Casimir bounds for Cr₁₁Ni as a ring of 12

Sites 1…11 are Cr³⁺ (s = 3/2); site 12 is Ni²⁺ (s = 1). H = Σ J Sᵢ·Sⱼ over 12 bonds (model values, cm⁻¹):
J = 14 on 1–12, 11–12
J = 12 on 1–2, 2–3, 3–4, 4–5, 5–6, 6–7, 7–8, 8–9, 9–10, 10–11
Bound E₀, the lowest of its 1.3×10⁷ energies, by splitting H into solvable pieces.

Bounds are rounded outwards (lower ones down, upper ones up). Gaps, the slack and its shares come from the printed numbers.

If H is a sum of pieces, E₀ is at least the sum of their lowest eigenvalues. S(A) sums the spins on the sites A, so S(A)² = Σ s(s+1) + 2Σ Sᵢ·Sⱼ. Two such spins of sizes a and b, coupled to c (written a ⊗ b → c), have S(A)·S(B) = [c(c+1) − a(a+1) − b(b+1)]/2. Images are under (1 11)(2 10)(3 9)(4 8)(5 7).

Minimizing each bond, E₀ ≥ −10×12×(3/2)×(3/2 + 1) − 2×14×1×(3/2 + 1) = −520. That would need S₂·S(1,3) = −2×3.75 = −7.5, below its minimum −6.

A star is a site with some of its neighbours. A linear program shares the couplings among stars:
  12 S₂·S(1,3) ≥ −12×(3/2)×(3 + 1) = −72; likewise S₁₀·S(9,11)
  12 S₄·S(3,5) ≥ −12×(3/2)×(3 + 1) = −72; likewise S₈·S(7,9)
  12 S₆·S(5,7) ≥ −12×(3/2)×(3 + 1) = −72
  14 S₁₂·S(1,11) ≥ −14×1×(3 + 1) = −56
So E₀ ≥ −2×72 − 2×72 − 72 − 56 = −416.

Any state's mean energy bounds E₀ from above. A collinear state with 2, 4, 6, 8, 10, 12 down satisfies every bond and gives −10×27 − 2×21 = −312. In a coupled state Sᵢ acts as gᵢS(A) (projection theorem), with g = 1 at first. Joining A to B adds the energy K times the product S(A)·S(B), where K = Σ J gᵢgⱼ over the bonds between them:
  Align S(1,3) to 3: g = 1/2.
  Align S(6,8) to 3: g = 1/2.
  Align S(9,11) to 3: g = 1/2.
  S(9,11) with S₁₀, 3 ⊗ 3/2 → 3/2: product (3.75 − 12 − 3.75)/2 = −6, K = 2×12×(1/2) = 12, energy −72; g scales by (12 − 6)/3.75 = 8/5 and −3/5.
  S(1,3) with S₂, 3 ⊗ 3/2 → 3/2: product (3.75 − 12 − 3.75)/2 = −6, K = 2×12×(1/2) = 12, energy −72; g scales by (12 − 6)/3.75 = 8/5 and −3/5.
  S(1,2,3) with S₅, 3/2 ⊗ 3/2 → 3: product (12 − 3.75 − 3.75)/2 = 2.25, K = 0, energy 0; g scales by 1/2 and 1/2.
  S(1,2,3,5) with S₄, 3 ⊗ 3/2 → 3/2: product (3.75 − 12 − 3.75)/2 = −6, K = 12×(2/5) + 12×(1/2) = 10.8, energy −64.8; g scales by (12 − 6)/3.75 = 8/5 and −3/5.
  S(1…5) with S(9,10,11), 3/2 ⊗ 3/2 → 3: product (12 − 3.75 − 3.75)/2 = 2.25, K = 0, energy 0; g scales by 1/2 and 1/2.
  S(1…5,9,10,11) with S₁₂, 3 ⊗ 1 → 2: product (6 − 12 − 2)/2 = −4, K = 14×(8/25) + 14×(2/5) = 10.08, energy −40.32; g scales by (12 − 4)/6 = 4/3 and −1/3.
  S(1…5,9,10,11,12) with S₇, 2 ⊗ 3/2 → 7/2: product (15.75 − 6 − 3.75)/2 = 3, K = 0, energy 0; g scales by (6 + 3)/15.75 = 4/7 and 3/7.
  S(1…5,7,9,10,11,12) with S(6,8), 7/2 ⊗ 3 → 1/2: product (0.75 − 15.75 − 12)/2 = −13.5, K = 2×12×(32/105)×(1/2) + 2×12×(3/7)×(1/2) = 8.8, energy −118.8.
So E₀ ≤ −2×72 − 64.8 − 40.32 − 118.8 = −367.92, with S = 1/2.

method | certified E₀ | relative gap to −395.50
12 bonds | ≥ −520.00 | 31%
+ 12 stars | ≥ −416.00 | 5.2%
+ mixtures of S(A)², S(B)², S(A)·S(B) on pairs, ≤ 6 connected sites, stars or bicliques (0.6 s) | ≥ −416.00 | 5.2%
SDP, ⟨O†O⟩ ≥ 0 for O linear in the spins (36 moments, <0.1 s) | ≥ −526.69 | 33%
SDP, O quadratic (1167 moments, 4 s) | ≥ −398.86 | 0.85%
collinear | ≤ −312.00 | 21%
coupled | ≤ −367.92 | 7.0%
matrix-product state (80 multiplets kept, S = 1/2, 2 s) | ≤ −395.50 | 0

Uncertified ⟨Sᵢ·Sⱼ⟩, averaged over images, in the matrix-product state (coupled state in brackets): −2.94 (−3.00) on 1–2, −1.90 (−1.44) on 1–12, −2.80 (−3.00) on 2–3, −2.86 (−2.23) on 3–4, −2.83 (−2.95) on 4–5, −2.84 (−2.48) on 5–6. The last split's slack, −395.5 + 416 = 20.5, divides among its pieces by how far their means in that state (from unrounded correlations) exceed their minima:
piece | mean | minimum | share with images
12 S₄·S(3,5) | −68.2 | −72 | 37%
12 S₂·S(1,3) | −68.84 | −72 | 31%
12 S₆·S(5,7) | −68.16 | −72 | 19%
14 S₁₂·S(1,11) | −53.2 | −56 | 14%
Rounding makes the shares total 101%.